Relaxation rate of a birth–death process with stimulated and spontaneous emission

A count n = 0, 1, 2, … rises by one at rate b(n) = 2n²/(n² + 9) + 2(n + 1) (cooperative self-activation + stimulated and spontaneous emission) and falls by one at rate d(n) = 6n (decay). Bound the generator's gap Δ, with no cut-off on n.

Bounds are rounded outwards (lower ones down, upper ones up), and the constant B in Hardy's inequality is rounded up. Percentages come from the printed bounds.

For any observable f, the differences f(n+1) − f(n) decay under a tridiagonal matrix whose row n is −d(n), a(n) = b(n) + d(n+1), −b(n+1). Constants drop out, so its lowest level is Δ. A positive trial vector with successive ratios v(n) gives Chen's Barta-type bound Δ ≥ inf κ(n), κ = a(n) − d(n)/v(n−1) − b(n+1)v(n).
With v = 1, κ = (4n⁴ + 8n³ + 76n² + 36n + 342)/[(n² + 9)(n² + 2n + 10)], and runs 3.8, 233/65, 47/13, 3.72, 3.81, 329/85, …. Its least value is at n = 1, so Δ ≥ 233/65.

From π(n+1)/π(n) = b(n)/d(n+1), the equilibrium π runs 0.6585, 0.2195, 0.0768, 0.0282, 0.0106, 0.0040, …, with median 0. Hardy's inequality gives Δ ≥ 1/(4B), where B is the largest product of a tail's probability and the resistance Σ1/(πb) between it and the median. From the unrounded π, the largest is 0.3415 × 0.7593 for n ≥ 1. So Δ ≥ 1/(4 × 0.26) ≥ 0.961.

To force κ ≥ x, take p(n) = b(n+1)v(n) from the pivots p(n) = a(n) − x − b(n)d(n)/p(n−1):
n | b | d | a | p at x = 3.7, rounded down | at 3.71, up
0 | 2 | 0 | 8 | 4.3 | 4.29
1 | 4.2 | 6 | 16.2 | 6.639 | 6.616
2 | 86/13 | 12 | 320/13 | 8.958 | 8.907
3 | 9 | 18 | 33 | 11.21 | 11.11
4 | 11.28 | 24 | 41.28 | 13.43 | 13.21
5 | 229/17 | 30 | 841/17 | 15.67 | 15.17
6 | 15.6 | 36 | 57.6 | – | 16.87
7 | 513/29 | 42 | 1905/29 | – | 17.94
8 | 1442/73 | 48 | 5384/73 | – | 17.2
9 | 21.8 | 54 | 81.8 | – | 9.649
10 | 2598/109 | 60 | 9792/109 | – | −62.08
As p(5) ≥ b(6), continue with v = 1. Then κ(6 + j) − 3.7 ≥ (3j⁴ + 78j³ + 813j² + 3618j + 5490)/[10(j² + 12j + 45)(j² + 14j + 58)] ≥ 0, so Δ ≥ 3.7. The pivot −62.08 shows that a finite block has a level at or below 3.71, so Δ ≤ 3.71.

The same two tests, with x optimized:
pivots kept | tail v | Δ ≥ | Δ ≤ | width over the best upper bound | seconds
2 | 51/50 | 3.653 | 5.62 | 53% | 0.2
5 | 1 | 3.6990 | 3.96 | 7.0% | 0.1
7 | 1 | 3.7034 | 3.767 | 1.7% | 0.1
9 | 1 | 3.70442 | 3.719 | 0.39% | 0.1
11 | 1 | 3.70459 | 3.7073 | 0.073% | 0.1
14 | 1 | 3.70462 | 3.70482 | 0.0054% | 0.1
16 | 1 | 3.70462 | 3.70466 | 0.0011% | 0.1

So 3.70462 ≤ Δ ≤ 3.70466, a width of 0.0011% of the upper bound. Hardy reaches 26% of that bound, and v = 1 reaches 97%. The test function n has ⟨b⟩/Var n ≈ 3.21/0.868, about 1.00 times that bound (uncertified).